# Squares built from the electrons' equations of motion: the out-of-plane π electrons of the molecule CN=C=C=O

The molecule C₃H₃NO (SMILES CN=C=C=O, with its heavy atoms numbered from the left). Bond lengths in Å: N–C3 1.24; C4–O 1.17. We keep 4 electrons in 4 atom-centred combinations of RHF/6-31G orbitals, and freeze the other 32. They are 1 = p(N), 2 = p(C3), 3 = p(C4), 4 = p(O). Only the Coulomb integrals (pp|qq) are kept, and the mean field of the others is included in h.

H = Σ h_pq E_pq + ½ Σ (pq|rs) (E_pq E_rs − δ_qr E_ps), where E_pq = a†_p↑ a_q↑ + a†_p↓ a_q↓. It is defined by these rounded integrals, in units of 10 millihartree, with h_pq = h_qp and (pq|rs) = (qp|rs) = (rs|pq). Any others are zero.
h11 = −120, h22 = −127, h33 = −134, h44 = −151, h12 = −18, h13 = 3, h14 = −1, h23 = −17, h24 = 3, h34 = −19
(11|11) = 75, (11|22) = 36, (11|33) = 20, (11|44) = 14, (22|22) = 64, (22|33) = 34, (22|44) = 21, (33|33) = 66, (33|44) = 38, (44|44) = 83

Proved bounds are rounded outwards, and the gaps between them come from the printed numbers. Means, estimates and other approximate numbers below are rounded one at a time, so a list of them can miss its exact total in the last digit, and one that shows as zero may just be small. The bounds and gains that are used to compare choices come from unrounded coefficients, so a proof with rounded ones can differ from them. Choices that are combined are tuned again together, so their gains do not simply add.

The aim is to bound the lowest energy E of 4 electrons from below, with one pair of squares for each spin orbital. Write a1 = a_1↑, s1↓ = 2 a†_1↓ a_1↓ − 1, z1 = E_11 − 1, T12 = E_12 + E_21 and |A|² = A†A. In these terms,
H = −369 − 12.5 z1 − 4 z2 − 9 z3 − 36.5 z4 − 18 T12 + 3 T13 − T14 − 17 T23 + 3 T24 − 19 T34 + 37.5 z1² + 32 z2² + 33 z3² + 41.5 z4² + 36 z1 z2 + 20 z1 z3 + 14 z1 z4 + 34 z2 z3 + 21 z2 z4 + 38 z3 z4

## A trial state

For an upper bound use a Gutzwiller state ψ. Start from the determinant with these molecular orbitals, given as unnormalized combinations of orbitals 1 to 4:
two electrons in each of (−2, 1, 9, 20) and (5, 3, 1, 0)
Expand it in occupations of the original orbitals, and multiply each term by g_p for every doubly occupied p, with g = (0.4, 1, 0.95, 0.45).
Summing exactly over its determinants gives, after rounding,
⟨z⟩ ≈ (0.03, −0.07, −0.22, 0.26), with the variances (0.29, 0.32, 0.34, 0.31)
⟨T12⟩ ≈ 1.73, ⟨T13⟩ ≈ 0.20, ⟨T14⟩ ≈ −0.46, ⟨T23⟩ ≈ 0.57, ⟨T24⟩ ≈ −0.04, ⟨T34⟩ ≈ 1.72
and E ≤ −424.27.

## The squares

The commutator [a_p, H] is a sum of hops h_pq a_q, plus a_p times the potential of the other electrons. Take an operator of that form, with adjustable coefficients:
B_p = (φ_p + Δ_p s_p↓) a_p + Σ f_pq a_q, with φ_p = v_p + Σ Λ_pq z_q, and both sums over q ≠ p.
If B_p were exactly [a_p, H − μN], and removing an electron from p and adding one to it each cost a sharp energy w, measured from the chemical potential μ, then w a_p + B_p and w a_p† − B_p† would both annihilate the ground state. Scaling w and B_p together only changes the weight of their squares, so our w needn't be that energy. So let G_p be (|w a_p + B_p|² + |w a_p† − B_p†|²)/4w, plus the same with the spins exchanged. Its terms with six fermion operators cancel, and expanding gives
G_p = w/2 + ½ Σ f_pq (1 − Λ_pq/2w) T_pq + Δ_p (2 z_p² − 1) + (1 + Δ_p/w) φ_p z_p + (Σ f_pq² + Δ_p² + φ_p²)/2w ≥ 0.
We allow an f_pq only where h_pq isn't zero. Then f_pq + f_qp ≈ 2 h_pq would pay for a whole hop, though it is usually best to pay for only part. Each Δ_p takes 2 Δ_p z_p² out of the repulsion, and the constant is least when w² ≈ Σ f_pq² + Δ_p² + v_p². Whatever hopping is left over can still be bounded by filling levels, and whatever repulsion is left over can be dropped, so long as it stays positive.

## Using only each orbital's own repulsion

Begin with every Λ = 0. For charges that add up to zero, the repulsion is at least about 12.1 Σ z², so equal Δ could be at most about 6.1. Tuning all the coefficients numerically, and keeping the best of five attempts after rounding, gives
w1 = 24.3, B1 = (0.7 + 14.8 s1↓) a1 − 18.7 a2 − 2.2 a3 + 4.2 a4
w2 = 1.5, B2 = (0.2 + 0.6 s2↓) a2 − 1.2 a1 − 0.7 a3
w3 = 19.6, B3 = (4.6 + 7.9 s3↓) a3 − 1.8 a1 − 9.3 a2 − 14.9 a4
w4 = 13, B4 = (−5.9 + 7.5 s4↓) a4 + 2.3 a1 − 0.2 a2 − 9.9 a3

Expanded and rounded, without the terms that round to zero, these give
G1 ≈ 9.5 + 1.1 z1 − 9.4 T12 − 1.1 T13 + 2.1 T14 + 29.6 z1²
G2 ≈ 0.9 + 0.3 z2 − 0.6 T12 − 0.4 T23 + 1.2 z2²
G3 ≈ 12 + 6.5 z3 − 0.9 T13 − 4.7 T23 − 7.5 T34 + 15.8 z3²
G4 ≈ 6.5 − 9.3 z4 + 1.2 T14 − 0.1 T24 − 5 T34 + 15 z4²

What the unrounded G leave is
H − Σ G ≈ −397.9 − 13.6 z1 − 4.3 z2 − 15.5 z3 − 27.2 z4 − 8.1 T12 + 5 T13 − 4.3 T14 − 12 T23 + 3.1 T24 − 6.6 T34 + 7.9 z1² + 30.8 z2² + 17.2 z3² + 26.5 z4² + 36 z1 z2 + 20 z1 z3 + 14 z1 z4 + 34 z2 z3 + 21 z2 z4 + 38 z3 z4
Exact elimination shows that its quadratic part W(z), before rounding, is nonnegative for charges that add up to zero, so we can drop the square W(z − m), with the tuned centre m = (−0.01, −0.16, −0.05, 0.22), which has the same sum as z. With the unrounded coefficients, that leaves a constant of at least −334.75 and a matrix of terms in the E_pq whose eigenvalues, rounded down, are −27.81, −21.14, −21.1 and 5.6. Filling the lowest gives E ≥ −334.75 − 2·27.81 − 2·21.14 = −432.65.

The lower bound is at most 8.38 below the upper bound. Evaluating each nonnegative part in ψ shows where that slack lies.

| part | slack |
| --- | --- |
| G1 | 0.72 |
| G2 | 0.06 |
| G3 | 1.01 |
| G4 | 0.63 |
| the dropped square W(z − m) | 3.80 |
| the one-electron part, above its minimum | 2.16 |

## Adding the other orbitals' charges

The Δ are limited by the patterns of charges on which W nearly vanishes, and it is smallest on about (1.0, −0.8, 0.1, −0.3). These squares make each charge fluctuate, but say nothing about how different charges are correlated, so the bound acts as if they fluctuated together in the cheapest way. A term Λ_pq lets G_p limit the covariance of z_p and z_q, so it should help most where the covariance that the bound assumes is furthest from that in ψ. The table has every pair. The last column is the gain from allowing that pair's two Λ (computed, allowing several squares for each orbital, and not proved).

| pair | covariance that the bound assumes | in ψ | gain |
| --- | --- | --- | --- |
| 1–2 | −0.23 | −0.26 | 1.01 |
| 1–3 | 0.23 | −0.01 | 1.59 |
| 1–4 | −0.19 | −0.01 | 1.26 |
| 2–3 | −0.29 | −0.05 | 1.40 |
| 2–4 | 0.23 | −0.01 | 1.60 |
| 3–4 | −0.24 | −0.28 | 1.04 |

A pair can help with others though not alone, so we start from all those in the table, and leave out each in turn, smallest gain first, if 90% of their combined gain remains. With several squares still allowed, all the pairs in the table would together gain about 2.52, and 1–3, 2–3 and 2–4 alone give 2.28 of that. Tuning again as before, with just one G for each orbital, gives
w1 = 13.2, B1 = (0.2 + 8.3 s1↓ − 0.8 z3) a1 − 10.1 a2 − 1.2 a3 + 1.8 a4
w2 = 15.9, B2 = (1.7 + 7.8 s2↓ + 9.1 z3 + 8.4 z4) a2 − 12.1 a1 − 5.2 a3 − 0.1 a4
w3 = 5.2, B3 = (−0.1 + 1.3 s3↓ − 11.3 z1 − 10.2 z2) a3 − a1 − 4.7 a2 − 4 a4
w4 = 28.5, B4 = (−13.6 + 16.4 s4↓ − 2.1 z2) a4 + 3.9 a1 − 0.3 a2 − 21.8 a3

Expanded and rounded, without the terms that round to zero, these give
G1 ≈ 5 + 0.3 z1 − 5.1 T12 − 0.6 T13 + 0.9 T14 + 16.6 z1² − 1.3 z1 z3
G2 ≈ 7.6 + 2.5 z2 + z3 + 0.9 z4 − 6.1 T12 − 1.9 T23 + 15.6 z2² + 2.6 z3² + 2.2 z4² + 13.6 z2 z3 + 12.5 z2 z4 + 4.8 z3 z4
G3 ≈ 5.2 + 0.2 z1 + 0.2 z2 − 0.1 z3 − T13 − 4.7 T23 − 2 T34 + 12.3 z1² + 10 z2² + 2.6 z3² + 22.2 z1 z2 − 14.1 z1 z3 − 12.8 z2 z3
G4 ≈ 14.4 + z2 − 21.4 z4 + 2 T14 − 0.2 T24 − 10.9 T34 + 0.1 z2² + 32.8 z4² − 3.3 z2 z4

What the unrounded G leave is
H − Σ G ≈ −401.2 − 13 z1 − 7.7 z2 − 9.8 z3 − 16 z4 − 6.9 T12 + 4.7 T13 − 3.9 T14 − 10.5 T23 + 3.2 T24 − 6.1 T34 + 8.6 z1² + 6.3 z2² + 27.8 z3² + 6.5 z4² + 13.8 z1 z2 + 35.4 z1 z3 + 14 z1 z4 + 33.2 z2 z3 + 11.8 z2 z4 + 33.2 z3 z4
Exact elimination shows that its quadratic part W(z), before rounding, is nonnegative for charges that add up to zero, so we can drop the square W(z − m), with the tuned centre m = (0.1, −0.11, −0.16, 0.17), which has the same sum as z. With the unrounded coefficients, that leaves a constant of at least −341.91 and a matrix of terms in the E_pq whose eigenvalues, rounded down, are −24.88, −19.5, −19.5 and 4.52. Filling the lowest gives E ≥ −341.91 − 2·24.88 − 2·19.5 = −430.67.

The lower bound is at most 6.40 below the upper bound. Evaluating each nonnegative part in ψ shows where that slack lies.

| part | slack |
| --- | --- |
| G1 | 0.50 |
| G2 | 0.41 |
| G3 | 1.47 |
| G4 | 1.52 |
| the dropped square W(z − m) | 0.68 |
| the one-electron part, above its minimum | 1.81 |
| rounding of the total and of the rows above | 0.01 |

## Result

So −430.67 ≤ E ≤ −424.27 is proved for this Hamiltonian. The window is 6.40 wide (about 64 millihartree). Diagonalizing in floating point gives E ≈ −424.53, which isn't part of the proof.

# The same method for the out-of-plane π electrons of the molecule CN=C=C=O with its C3–C4 bond stretched to 1.80 Å

The molecule C₃H₃NO (SMILES CN=C=C=O, with its heavy atoms numbered from the left), with its C3–C4 bond stretched from 1.30 to 1.80 Å. Bond lengths in Å: N–C3 1.24; C4–O 1.17. We keep 4 electrons in 4 atom-centred combinations of RHF/6-31G orbitals, and freeze the other 32. They are 1 = p(N), 2 = p(C3), 3 = p(C4), 4 = p(O). Only the Coulomb integrals (pp|qq) are kept, and the mean field of the others is included in h.

H = Σ h_pq E_pq + ½ Σ (pq|rs) (E_pq E_rs − δ_qr E_ps), where E_pq = a†_p↑ a_q↑ + a†_p↓ a_q↓. It is defined by these rounded integrals, in units of 10 millihartree, with h_pq = h_qp and (pq|rs) = (qp|rs) = (rs|pq). Any others are zero.
h11 = −122, h22 = −114, h33 = −119, h44 = −149, h12 = −18, h13 = 1, h14 = −1, h23 = −7, h24 = 2, h34 = −18
(11|11) = 74, (11|22) = 36, (11|33) = 17, (11|44) = 13, (22|22) = 62, (22|33) = 27, (22|44) = 18, (33|33) = 65, (33|44) = 38, (44|44) = 83

The aim is to bound the lowest energy E of 4 electrons from below, with one pair of squares for each spin orbital. Write a1 = a_1↑, s1↓ = 2 a†_1↓ a_1↓ − 1, z1 = E_11 − 1, T12 = E_12 + E_21 and |A|² = A†A. In these terms,
H = −355 − 19 z1 − 2 z2 − 4.5 z3 − 38.5 z4 − 18 T12 + T13 − T14 − 7 T23 + 2 T24 − 18 T34 + 37 z1² + 31 z2² + 32.5 z3² + 41.5 z4² + 36 z1 z2 + 17 z1 z3 + 13 z1 z4 + 27 z2 z3 + 18 z2 z4 + 38 z3 z4

## A trial state

For an upper bound use a Gutzwiller state ψ. Start from the determinant with these molecular orbitals, given as unnormalized combinations of orbitals 1 to 4:
two electrons in each of (−1, 1, 21, 50) and (50, 25, 3, 0)
Expand it in occupations of the original orbitals, and multiply each term by g_p for every doubly occupied p, with g = (0.45, 1, 0.9, 0.5).
Summing exactly over its determinants gives, after rounding,
⟨z⟩ ≈ (0.18, −0.19, −0.35, 0.36), with the variances (0.31, 0.32, 0.31, 0.31)
⟨T12⟩ ≈ 1.82, ⟨T13⟩ ≈ 0.10, ⟨T14⟩ ≈ −0.15, ⟨T23⟩ ≈ 0.18, ⟨T24⟩ ≈ −0.01, ⟨T34⟩ ≈ 1.75
and E ≤ −408.28.

## Using only each orbital's own repulsion

Begin with every Λ = 0. For charges that add up to zero, the repulsion is at least about 13.2 Σ z², so equal Δ could be at most about 6.6. Tuning all the coefficients numerically, and keeping the best of five attempts after rounding, gives
w1 = 16.1, B1 = (−3.5 + 7.6 s1↓) a1 − 14 a2 − 1.6 a3 + 0.7 a4
w2 = 17.7, B2 = (5.3 + 6.9 s2↓) a2 − 15.3 a1 − 4.3 a3 + 0.2 a4
w3 = 4.5, B3 = (2 + 1.9 s3↓) a3 − 0.5 a1 − 1.1 a2 − 3.7 a4
w4 = 32.9, B4 = (−18.4 + 14.8 s4↓) a4 + 1.5 a1 + 0.4 a2 − 27 a3

Expanded and rounded, without the terms that round to zero, these give
G1 ≈ 8.8 − 5.2 z1 − 7 T12 − 0.8 T13 + 0.4 T14 + 15.2 z1²
G2 ≈ 11.2 + 7.4 z2 − 7.7 T12 − 2.2 T23 + 0.1 T24 + 13.8 z2²
G3 ≈ 2.9 + 2.8 z3 − 0.3 T13 − 0.6 T23 − 1.9 T34 + 3.8 z3²
G4 ≈ 21.2 − 26.7 z4 + 0.8 T14 + 0.2 T24 − 13.5 T34 + 29.6 z4²

What the unrounded G leave is
H − Σ G ≈ −399.1 − 13.8 z1 − 9.4 z2 − 7.3 z3 − 11.8 z4 − 3.4 T12 + 2.1 T13 − 2.1 T14 − 4.3 T23 + 1.7 T24 − 2.7 T34 + 21.8 z1² + 17.2 z2² + 28.7 z3² + 11.9 z4² + 36 z1 z2 + 17 z1 z3 + 13 z1 z4 + 27 z2 z3 + 18 z2 z4 + 38 z3 z4
Exact elimination shows that its quadratic part W(z), before rounding, is nonnegative for charges that add up to zero, so we can drop the square W(z − m), with the tuned centre m = (0.07, −0.13, −0.39, 0.45), which has the same sum as z. With the unrounded coefficients, that leaves a constant of at least −337.27 and a matrix of terms in the E_pq whose eigenvalues, rounded down, are −19.95, −17.76, −17.73 and −6.9. Filling the lowest gives E ≥ −337.27 − 2·19.95 − 2·17.76 = −412.69.

The lower bound is at most 4.41 below the upper bound.

| part | slack |
| --- | --- |
| G1 | 0.25 |
| G2 | 0.36 |
| G3 | 0.17 |
| G4 | 0.86 |
| the dropped square W(z − m) | 2.00 |
| the one-electron part, above its minimum | 0.76 |
| rounding of the total and of the rows above | 0.01 |

## Adding the other orbitals' charges

The Δ are limited by the patterns of charges on which W nearly vanishes, and it is smallest on about (−0.9, 1.0, −0.9, 0.9). The table has every pair. The last column is the gain from allowing that pair's two Λ (computed, allowing several squares for each orbital, and not proved).

| pair | covariance that the bound assumes | in ψ | gain |
| --- | --- | --- | --- |
| 1–2 | −0.27 | −0.31 | 0.36 |
| 1–3 | 0.26 | 0.00 | 1.25 |
| 1–4 | −0.25 | 0.00 | 1.17 |
| 2–3 | −0.28 | 0.00 | 1.19 |
| 2–4 | 0.26 | 0.00 | 1.22 |
| 3–4 | −0.25 | −0.31 | 0.30 |

A pair can help with others though not alone, so we start from all those in the table, and leave out each in turn, smallest gain first, if 90% of their combined gain remains. With several squares still allowed, all the pairs in the table would together gain about 1.69, and 2–3 and 2–4 alone give 1.59 of that. Tuning again as before, with just one G for each orbital, gives
w1 = 1, B1 = (−0.2 + 0.5 s1↓) a1 − 0.9 a2 − 0.1 a3
w2 = 34.9, B2 = (9.2 + 15.3 s2↓ + 29.7 z3 + 28.4 z4) a2 − 29.8 a1 − 5.2 a3 + 0.4 a4
w3 = 15, B3 = (7 + 6.4 s3↓ + 0.7 z2) a3 − 1.7 a1 − 3.8 a2 − 12.2 a4
w4 = 24.3, B4 = (−14.3 + 11.3 s4↓ − 1.5 z2) a4 + a1 + 0.5 a2 − 19.7 a3

Expanded and rounded, without the terms that round to zero, these give
G1 ≈ 0.6 − 0.3 z1 − 0.5 T12 − 0.1 T13 + z1²
G2 ≈ 19.8 + 13.2 z2 + 7.8 z3 + 7.5 z4 − 14.9 T12 − 1.5 T23 + 0.1 T24 + 30.6 z2² + 12.6 z3² + 11.6 z4² + 42.7 z2 z3 + 40.9 z2 z4 + 24.2 z3 z4
G3 ≈ 9.6 + 0.3 z2 + 10 z3 − 0.9 T13 − 1.9 T23 − 6.1 T34 + 12.8 z3² + z2 z3
G4 ≈ 15.7 + 0.9 z2 − 20.9 z4 + 0.5 T14 + 0.3 T24 − 9.9 T34 + 22.6 z4² − 2.2 z2 z4

What the unrounded G leave is
H − Σ G ≈ −400.7 − 18.7 z1 − 16.4 z2 − 22.3 z3 − 25 z4 − 2.7 T12 + 1.9 T13 − 1.5 T14 − 3.7 T23 + 1.6 T24 − 2.1 T34 + 36 z1² + 0.3 z2² + 7.1 z3² + 7.3 z4² + 36 z1 z2 + 17 z1 z3 + 13 z1 z4 − 16.7 z2 z3 − 20.7 z2 z4 + 13.8 z3 z4
Exact elimination shows that its quadratic part W(z), before rounding, is nonnegative for charges that add up to zero, so we can drop the square W(z − m), with the tuned centre m = (0.17, −0.26, −0.17, 0.26), which has the same sum as z. With the unrounded coefficients, that leaves a constant of at least −342.8 and a matrix of terms in the E_pq whose eigenvalues, rounded down, are −17.74, −16.64, −16.59 and −7.28. Filling the lowest gives E ≥ −342.8 − 2·17.74 − 2·16.64 = −411.56.

The lower bound is at most 3.28 below the upper bound.

| part | slack |
| --- | --- |
| G1 | 0.02 |
| G2 | 0.55 |
| G3 | 0.60 |
| G4 | 0.74 |
| the dropped square W(z − m) | 0.67 |
| the one-electron part, above its minimum | 0.68 |
| rounding of the total and of the rows above | 0.02 |

## Result

So −411.56 ≤ E ≤ −408.28 is proved for this Hamiltonian. The window is 3.28 wide (about 33 millihartree). Diagonalizing in floating point gives E ≈ −408.37, which isn't part of the proof.

# The same method for the out-of-plane π electrons of the molecule CN=C=C=O with its C3–C4 bond stretched to 3.15 Å

The molecule C₃H₃NO (SMILES CN=C=C=O, with its heavy atoms numbered from the left), with its C3–C4 bond stretched from 1.30 to 3.15 Å. Bond lengths in Å: N–C3 1.24; C4–O 1.17. We keep 4 electrons in 4 atom-centred combinations of RHF/6-31G orbitals, and freeze the other 32. They are 1 = p(N), 2 = p(C3), 3 = p(C4), 4 = p(O). Only the Coulomb integrals (pp|qq) are kept, and the mean field of the others is included in h.

H = Σ h_pq E_pq + ½ Σ (pq|rs) (E_pq E_rs − δ_qr E_ps), where E_pq = a†_p↑ a_q↑ + a†_p↓ a_q↓. It is defined by these rounded integrals, in units of 10 millihartree, with h_pq = h_qp and (pq|rs) = (qp|rs) = (rs|pq). Any others are zero.
h11 = −116, h22 = −96, h33 = −101, h44 = −144, h12 = −18, h23 = −1, h34 = −18
(11|11) = 73, (11|22) = 36, (11|33) = 12, (11|44) = 10, (22|22) = 62, (22|33) = 16, (22|44) = 12, (33|33) = 64, (33|44) = 37, (44|44) = 83

The aim is to bound the lowest energy E of 4 electrons from below, with one pair of squares for each spin orbital. Write a1 = a_1↑, s1↓ = 2 a†_1↓ a_1↓ − 1, z1 = E_11 − 1, T12 = E_12 + E_21 and |A|² = A†A. In these terms,
H = −334 − 21.5 z1 − z2 − 4 z3 − 43.5 z4 − 18 T12 − T23 − 18 T34 + 36.5 z1² + 31 z2² + 32 z3² + 41.5 z4² + 36 z1 z2 + 12 z1 z3 + 10 z1 z4 + 16 z2 z3 + 12 z2 z4 + 37 z3 z4

## A trial state

For an upper bound use a Gutzwiller state ψ. Start from the determinant with these molecular orbitals, given as unnormalized combinations of orbitals 1 to 4:
two electrons in each of (0, 0, 9, 20) and (5, 3, 0, 0)
Expand it in occupations of the original orbitals, and multiply each term by g_p for every doubly occupied p, with g = (0.6, 0.75, 0.75, 0.6).
Summing exactly over its determinants gives, after rounding,
⟨z⟩ ≈ (0.25, −0.25, −0.43, 0.43), with the variances (0.31, 0.31, 0.30, 0.30)
⟨T12⟩ ≈ 1.81, ⟨T23⟩ ≈ 0.00, ⟨T34⟩ ≈ 1.72
and E ≤ −389.72.

## Using only each orbital's own repulsion

Begin with every Λ = 0. For charges that add up to zero, the repulsion is at least about 15.0 Σ z², so equal Δ could be at most about 7.5. Tuning all the coefficients numerically, and keeping the best of five attempts after rounding, gives
w1 = 18.2, B1 = (−5.7 + 7.3 s1↓) a1 − 16.2 a2
w2 = 22.2, B2 = (8.8 + 7.8 s2↓) a2 − 19.8 a1 − 1.5 a3
w3 = 6.7, B3 = (3.8 + 3.1 s3↓) a3 − 0.5 a2 − 5.5 a4
w4 = 37.3, B4 = (−23.9 + 14.5 s4↓) a4 − 30.5 a3

Expanded and rounded, without the terms that round to zero, these give
G1 ≈ 11.4 − 8 z1 − 8.1 T12 + 14.6 z1²
G2 ≈ 15.3 + 11.9 z2 − 9.9 T12 − 0.8 T23 + 15.6 z2²
G3 ≈ 4.3 + 5.6 z3 − 0.3 T23 − 2.8 T34 + 6.2 z3²
G4 ≈ 27.1 − 33.2 z4 − 15.3 T34 + 29 z4²

What the unrounded G leave is
H − Σ G ≈ −392.1 − 13.5 z1 − 12.9 z2 − 9.6 z3 − 10.3 z4 + 21.9 z1² + 15.4 z2² + 25.8 z3² + 12.5 z4² + 36 z1 z2 + 12 z1 z3 + 10 z1 z4 + 16 z2 z3 + 12 z2 z4 + 37 z3 z4
Exact elimination shows that its quadratic part W(z), before rounding, is nonnegative for charges that add up to zero, so we can drop the square W(z − m), with the tuned centre m = (0.01, 0.03, −0.17, 0.13), which has the same sum as z. With the unrounded coefficients, that leaves a constant of at least −340.89 and a matrix of terms in the E_pq whose eigenvalues, rounded down, are −12.93, −12.89, −12.77 and −12.74. Filling the lowest gives E ≥ −340.89 − 2·12.93 − 2·12.89 = −392.53.

The lower bound is at most 2.81 below the upper bound.

| part | slack |
| --- | --- |
| G1 | 0.19 |
| G2 | 0.26 |
| G3 | 0.24 |
| G4 | 0.81 |
| the dropped square W(z − m) | 0.96 |
| the one-electron part, above its minimum | 0.35 |

## Adding the other orbitals' charges

The Δ are limited by the patterns of charges on which W nearly vanishes, and it is smallest on about (−0.1, −0.1, −0.8, 1.0). The table has every pair. The last column is the gain from allowing that pair's two Λ (computed, allowing several squares for each orbital, and not proved).

| pair | covariance that the bound assumes | in ψ | gain |
| --- | --- | --- | --- |
| 1–2 | −0.29 | −0.31 | 0.12 |
| 1–3 | 0.24 | 0.00 | 0.41 |
| 1–4 | −0.23 | 0.00 | 0.40 |
| 2–3 | −0.23 | 0.00 | 0.40 |
| 2–4 | 0.23 | 0.00 | 0.39 |
| 3–4 | −0.23 | −0.30 | 0.06 |

A pair can help with others though not alone, so we start from all those in the table, and leave out each in turn, smallest gain first, if 90% of their combined gain remains. With several squares still allowed, all the pairs in the table would together gain about 0.70, and 1–3, 1–4 and 2–4 alone give 0.65 of that. Tuning again as before, with just one G for each orbital, gives
w1 = 8.8, B1 = (−1.9 + 3.6 s1↓ − 18.4 z3 − 18.2 z4) a1 − 7.8 a2
w2 = 31.8, B2 = (12.6 + 12 s2↓ − 0.5 z4) a2 − 28.2 a1 − 1.9 a3
w3 = 1, B3 = (0.6 + 0.4 s3↓) a3 − 0.1 a2 − 0.8 a4
w4 = 43.4, B4 = (−27.3 + 17.7 s4↓ + 15.8 z1 + 15.1 z2) a4 − 35.2 a3

Expanded and rounded, without the terms that round to zero, these give
G1 ≈ 5.2 − 2.7 z1 + 4 z3 + 3.9 z4 − 3.9 T12 + 7.2 z1² + 19.2 z3² + 18.8 z4² − 25.9 z1 z3 − 25.6 z1 z4 + 38.1 z3 z4
G2 ≈ 21.2 + 17.4 z2 − 0.2 z4 − 14.1 T12 − T23 + 24 z2² − 0.7 z2 z4
G3 ≈ 0.7 + 0.8 z3 − 0.1 T23 − 0.4 T34 + 0.8 z3²
G4 ≈ 30.5 − 9.9 z1 − 9.5 z2 − 38.4 z4 − 17.6 T34 + 2.9 z1² + 2.6 z2² + 35.4 z4² + 5.5 z1 z2 + 22.2 z1 z4 + 21.3 z2 z4

What the unrounded G leave is
H − Σ G ≈ −391.6 − 8.9 z1 − 8.9 z2 − 8.8 z3 − 8.8 z4 + 26.4 z1² + 4.4 z2² + 12 z3² − 12.7 z4² + 30.5 z1 z2 + 37.9 z1 z3 + 13.4 z1 z4 + 16 z2 z3 − 8.6 z2 z4 − 1.1 z3 z4
Exact elimination shows that its quadratic part W(z), before rounding, is nonnegative for charges that add up to zero, so we can drop the square W(z − m), with the tuned centre m = (0.12, 0.09, −0.03, −0.18), which has the same sum as z. With the unrounded coefficients, that leaves a constant of at least −378.2 and a matrix of terms in the E_pq whose eigenvalues, rounded down, are −3.35, −3.35, −3.35 and −3.35. Filling the lowest gives E ≥ −378.2 − 2·3.35 − 2·3.35 = −391.6.

The lower bound is at most 1.88 below the upper bound.

| part | slack |
| --- | --- |
| G1 | 0.18 |
| G2 | 0.37 |
| G3 | 0.03 |
| G4 | 1.02 |
| the dropped square W(z − m) | 0.27 |
| the one-electron part, above its minimum | 0.02 |
| rounding of the total and of the rows above | −0.01 |

## Result

So −391.60 ≤ E ≤ −389.72 is proved for this Hamiltonian. The window is 1.88 wide (about 19 millihartree). Diagonalizing in floating point gives E ≈ −389.77, which isn't part of the proof.